Ground state of a quantum tree with four Dirichlet ends

The wires are BC, BD, BE, EF, EG, GH, IJ, JK, JL, KM, GO, HO, IO of length 1; AB, HI, KO of length 2. On each, the Hamiltonian is −d²/dx². At an end marked O, ψ = 0. At the vertices A to M, ψ is continuous and its outgoing slopes add up to zero. Bound the lowest level λ₁.

Bounds are rounded outwards (lower ones down, upper ones up), and the tabulated energies are rounded up. Gaps come from the printed bounds.

The total length is 19, and cutting AB, BC, BD, BE, EF, EG, JL or KM would isolate a part from O, so rearrangement onto an interval with one free end gives λ₁ ≥ π²/1444 ≥ 0.00683.

The torsion function w solves −w″ = 1. Its vertex values, named after the vertices, obey Σ(own − neighbour's)/ℓ = Σℓ/2, summed over a vertex's wires, of lengths ℓ:

A − B = 2
−A + 7B − 2C − 2D − 2E = 5
−2B + 2C = 1
−2B + 2D = 1
−2B + 6E − 2F − 2G = 3
−2E + 2F = 1
−2E + 6G − 2H = 3
−2G + 5H − I = 4
−H + 5I − 2J = 4
−2I + 6J − 2K − 2L = 3
−2J + 5K − 2M = 4
−2J + 2L = 1
−2K + 2M = 1

So (A, B, C, D, E, F, G, H, I, J, K, L, M) = (987, 883, 909, 909, 649, 675, 311, 206, 200, 293, 282, 319, 308)/52.

wire | ℓ | w, with x from the first end | maximum | ∫w | ∫w²
AB | 2 | 987/52 − x²/2 | 18.98 at A | 36.63 | 671.5
BC | 1 | 883/52 + x − x²/2 | 17.48 at C | 17.31 | 299.8
BD | 1 | 883/52 + x − x²/2 | 17.48 at D | 17.31 | 299.8
BE | 1 | 883/52 − 4x − x²/2 | 16.98 at B | 14.81 | 221.1
EF | 1 | 649/52 + x − x²/2 | 12.98 at F | 12.81 | 164.2
EG | 1 | 649/52 − 6x − x²/2 | 12.48 at E | 9.31 | 90.3
GH | 1 | 311/52 − 79x/52 − x²/2 | 5.981 at G | 5.05 | 25.9
HI | 2 | 103/26 + 49x/52 − x²/2 | 4.406 at x = 49/52 | 8.47 | 36.0
IJ | 1 | 50/13 + 119x/52 − x²/2 | 5.635 at J | 4.82 | 23.5
JK | 1 | 293/52 + 15x/52 − x²/2 | 5.676 at x = 15/52 | 5.61 | 31.5
JL | 1 | 293/52 + x − x²/2 | 6.135 at L | 5.97 | 35.6
KM | 1 | 141/26 + x − x²/2 | 77/13 at M | 5.76 | 33.2
GO | 1 | 311/52 − 285x/52 − x²/2 | 5.981 at G | 3.07 | 12.4
HO | 1 | 103/26 − 45x/13 − x²/2 | 103/26 at H | 2.06 | 5.6
IO | 1 | 50/13 − 87x/26 − x²/2 | 50/13 at I | 2.01 | 5.3
KO | 2 | 141/26 − 89x/52 − x²/2 | 141/26 at K | 6.09 | 23.5

For a positive function, the least value of −w″/w is a lower bound (Barta), so λ₁ ≥ 1/max w ≥ 0.05268. As a trial state, w gives λ₁ ≤ ∫w/∫w² ≈ 157.1/1979, at most 0.07939.

Grounding one more vertex (ψ = 0 there) gives a lowest level of at most λ₂. The new torsion function peaks at 6.691 for A, 5.763 for B, 265/42 for C, 265/42 for D, 13/2 for E, 10.93 for F, 13 for G, 17 for H, 37/2 for I, 355/19 for J, 94/5 for K, 18.81 for L and 151/8 for M. With B grounded it has A = 2, C = 1/2, D = 1/2, E = 533/274, F = 335/137, G = 259/137, H = 305/137, I = 459/137, J = 721/137, K = 709/137, L = 1579/274, M = 1555/274 and peaks at L, so Barta gives λ₂ ≥ 0.173.

With more digits, the energy of w is 157.1218/1979.195 ≈ 0.079387, and its variance is 19/1979.195 − 0.079387² ≈ 0.0032976. Temple's bound is 0.079387 − 0.0032976/(0.173 − 0.079387), so λ₁ ≥ 0.04416, no better than Barta's 0.05268. Each further step solves −v″ = w and replaces w by v. The table gives its energy and variance, and Temple's bound both with λ₂ ≥ 0.173 and with λ₂ ≥ 0.226, which an exact count of levels proves.

step | upper | variance | lower, with 0.173 | with 0.226 | smaller gap/upper | time so far
1 | 0.07939 | 0.0032976 | 0.04416 | 0.05689 | 28% | <1 ms
2 | 0.06788 | 0.000173 | 0.06623 | 0.06678 | 1.6% | 3 ms
3 | 0.0669148 | 1.462×10⁻⁵ | 0.066776 | 0.066822 | 0.14% | 5 ms
4 | 0.06683141 | 1.27×10⁻⁶ | 0.0668194 | 0.0668234 | 0.012% | 8 ms